Local energies for the spin-1/2 XXZ model on a graph of six sites and ten bonds

The bonds ⟨ij⟩ are 1–2, 1–3, 1–4, 2–4, 2–5, 3–4, 3–5, 3–6, 4–6, 5–6. H = Σ J [Δ SᵢᶻSⱼᶻ − SᵢˣSⱼˣ − SᵢʸSⱼʸ], in the sector whose total Sᶻ is N below its maximum. Enclose the lowest eigenvalue E₀ for
  (a) N = 2; J = 4; Δ = 1
  (b) N = 2; J = 4 on 1–3, 4–6, 8 on 2–4, 3–4, 3–5 and 16 elsewhere; Δ = 1
  (c) N = 2; J = 4 on 1–4, 2–5, 3–4, 3–6 and 8 elsewhere; Δ = 0

Bounds are rounded outwards (lower ones down, upper ones up). Percentages come from the rounded numbers as printed.

(a) No off-diagonal element is positive, so by Perron–Frobenius some ground state is nonnegative and has every symmetry. Up to the site permutation (1 6)(2 5)(3 4), the amplitudes (with their weights) are ψ₁ on ↓↓↑↑↑↑ (2), ψ₂ on ↓↑↓↑↑↑ (2), ψ₃ on ↓↑↑↓↑↑ (2), ψ₄ on ↓↑↑↑↓↑ (2), ψ₅ on ↓↑↑↑↑↓ (1), ψ₆ on ↑↓↓↑↑↑ (2), ψ₇ on ↑↓↑↓↑↑ (2), ψ₈ on ↑↓↑↑↓↑ (1), ψ₉ on ↑↑↓↓↑↑ (1). The weight w counts the configurations that share an amplitude. H is symmetric for the squared norm Σ wψ², and ⟨H⟩ = Σ wψ(Hψ)/Σ wψ². On the amplitudes, H acts as
  (Hψ)₁ = 2ψ₁ − 2ψ₃ − 2ψ₄ − 2ψ₆ − 2ψ₇
  (Hψ)₂ = −2ψ₃ − 2ψ₄ − 2ψ₅ − 2ψ₆ − 2ψ₉
  (Hψ)₃ = −2ψ₁ − 2ψ₂ − 2ψ₅ − 2ψ₇ − 2ψ₉
  (Hψ)₄ = −2ψ₁ − 2ψ₂ − 2ψ₄ − 2ψ₅ − 2ψ₆ − 2ψ₇ − 2ψ₈
  (Hψ)₅ = −4ψ₂ − 4ψ₃ − 4ψ₄ − 2ψ₅
  (Hψ)₆ = −2ψ₁ − 2ψ₂ − 2ψ₄ − 4ψ₆ − 4ψ₇ − 2ψ₈ − 2ψ₉
  (Hψ)₇ = −2ψ₁ − 2ψ₃ − 2ψ₄ − 4ψ₆
  (Hψ)₈ = −4ψ₄ − 4ψ₆ + 2ψ₈
  (Hψ)₉ = −4ψ₂ − 4ψ₃ − 4ψ₆ − 2ψ₉
The row sums are −6, −10, −10, −14, −14, −18, −10, −6, −14, so E₀ ≥ −18 (Gershgorin).

For any positive ψ, the lowest level is a weighted average of the entry-by-entry ratios Hψ/ψ, as the overlap of ψ with that nonnegative ground state shows. So the least ratio is a lower bound (Barta), while ⟨H⟩ is an upper bound. ψ = (2, 3, 3, 4, 4, 5, 3, 3, 4) gives Hψ = (−26, −40, −32, −48, −48, −64, −38, −30, −52), with ratios of about −13, −13.33, −10.67, −12, −12, −12.8, −12.67, −10, −13. The least gives E₀ ≥ −40/3 ≥ −13.3334, and ⟨H⟩ = (−104 − 240 − 192 − 384 − 192 − 640 − 228 − 90 − 208)/(8 + 18 + 18 + 32 + 16 + 50 + 18 + 9 + 16) = −2278/185 ≤ −12.3135.

ψ = (8, 12, 10, 15, 14, 20, 12, 10, 16) gives Hψ = (−98, −150, −124, −182, −176, −250, −146, −120, −200), with ratios of about −12.25, −12.5, −12.4, −12.13, −12.57, −12.5, −12.17, −12, −12.5. The least gives E₀ ≥ −88/7 ≥ −12.5715, and ⟨H⟩ = (−1568 − 3600 − 2480 − 5460 − 2464 − 10000 − 3504 − 1200 − 3200)/(128 + 288 + 200 + 450 + 196 + 800 + 288 + 100 + 256) ≤ −12.3710.

Hence −12.5715 ≤ E₀ ≤ −12.3710, a gap of 2.4% of the trial energy's depth below the best unsymmetrized configuration (at −4). Numerically (uncertified) E₀ ≈ −12.3739, so the lower bound has 99% of the slack.

(b) Now
  (Hψ)₁ = 6ψ₁ − 4ψ₃ − 8ψ₄ − 2ψ₆ − 8ψ₇
  (Hψ)₂ = −4ψ₂ − 4ψ₃ − 4ψ₄ − 8ψ₅ − 8ψ₆ − 8ψ₉
  (Hψ)₃ = −4ψ₁ − 4ψ₂ + 8ψ₃ − 2ψ₅ − 8ψ₇ − 2ψ₉
  (Hψ)₄ = −8ψ₁ − 4ψ₂ − 10ψ₄ − 8ψ₅ − 8ψ₆ − 2ψ₇ − 8ψ₈
  (Hψ)₅ = −16ψ₂ − 4ψ₃ − 16ψ₄ − 8ψ₅
  (Hψ)₆ = −2ψ₁ − 8ψ₂ − 8ψ₄ − 10ψ₆ − 12ψ₇ − 4ψ₈ − 4ψ₉
  (Hψ)₇ = −8ψ₁ − 8ψ₃ − 2ψ₄ − 12ψ₆ − 2ψ₇
  (Hψ)₈ = −16ψ₄ − 8ψ₆ + 4ψ₈
  (Hψ)₉ = −16ψ₂ − 4ψ₃ − 8ψ₆
The row sums are −16, −36, −12, −48, −44, −48, −32, −20, −28, so E₀ ≥ −48.

ψ = (2, 4, 2, 5, 5, 5, 3, 3, 3) gives Hψ = (−70, −148, −48, −192, −192, −186, −108, −108, −112), with ratios of about −35, −37, −24, −38.4, −38.4, −37.2, −36, −36, −37.33. The least gives E₀ ≥ −192/5 = −38.4, and ⟨H⟩ = (−280 − 1184 − 192 − 1920 − 960 − 1860 − 648 − 324 − 336)/(8 + 32 + 8 + 50 + 25 + 50 + 18 + 9 + 9) = −7704/209 ≤ −36.8612.

ψ = (6, 13, 5, 17, 17, 16, 9, 10, 10) gives Hψ = (−224, −484, −162, −632, −636, −600, −332, −360, −356), with ratios of about −37.33, −37.23, −32.4, −37.18, −37.41, −37.5, −36.89, −36, −35.6. The least gives E₀ ≥ −75/2 = −37.5, and ⟨H⟩ = (−2688 − 12584 − 1620 − 21488 − 10812 − 19200 − 5976 − 3600 − 3560)/(72 + 338 + 50 + 578 + 289 + 512 + 162 + 100 + 100) ≤ −37.0413.

Hence −37.5 ≤ E₀ ≤ −37.0413, a gap of 1.7% of the trial energy's depth below the best unsymmetrized configuration (at −10). Numerically E₀ ≈ −37.0585, so the lower bound has 96% of the slack.

(c) Now
  (Hψ)₁ = −4ψ₃ − 2ψ₄ − 4ψ₆ − 2ψ₇
  (Hψ)₂ = −2ψ₃ − 4ψ₄ − 2ψ₅ − 4ψ₆ − 2ψ₉
  (Hψ)₃ = −4ψ₁ − 2ψ₂ − 4ψ₅ − 4ψ₇ − 4ψ₉
  (Hψ)₄ = −2ψ₁ − 4ψ₂ − 4ψ₅ − 2ψ₆ − 4ψ₇ − 4ψ₈
  (Hψ)₅ = −4ψ₂ − 8ψ₃ − 8ψ₄
  (Hψ)₆ = −4ψ₁ − 4ψ₂ − 2ψ₄ − 4ψ₇ − 4ψ₈ − 4ψ₉
  (Hψ)₇ = −2ψ₁ − 4ψ₃ − 4ψ₄ − 4ψ₆
  (Hψ)₈ = −8ψ₄ − 8ψ₆
  (Hψ)₉ = −4ψ₂ − 8ψ₃ − 8ψ₆
The row sums are −12, −14, −18, −20, −20, −22, −14, −16, −20, so E₀ ≥ −22.

ψ = (3, 3, 4, 4, 4, 4, 3, 4, 4) gives Hψ = (−46, −56, −62, −70, −76, −76, −54, −64, −76), with ratios of about −15.33, −18.67, −15.5, −17.5, −19, −19, −18, −16, −19. The least gives E₀ ≥ −19, and ⟨H⟩ = (−276 − 336 − 496 − 560 − 304 − 608 − 324 − 256 − 304)/(18 + 18 + 32 + 32 + 16 + 32 + 18 + 16 + 16) = −1732/99 ≤ −17.4949.

ψ = (11, 14, 15, 17, 18, 18, 13, 16, 18) gives Hψ = (−192, −242, −268, −302, −312, −322, −222, −280, −320), with ratios of about −17.45, −17.29, −17.87, −17.76, −17.33, −17.89, −17.08, −17.5, −17.78. The least gives E₀ ≥ −161/9 ≥ −17.8889, and ⟨H⟩ = (−4224 − 6776 − 8040 − 10268 − 5616 − 11592 − 5772 − 4480 − 5760)/(242 + 392 + 450 + 578 + 324 + 648 + 338 + 256 + 324) = −1954/111 ≤ −17.6036.

Hence −17.8889 ≤ E₀ ≤ −17.6036, a gap of 1.6% of the trial energy's depth below the best unsymmetrized configuration (at 0). Numerically E₀ ≈ −17.6069, so the lower bound has 99% of the slack.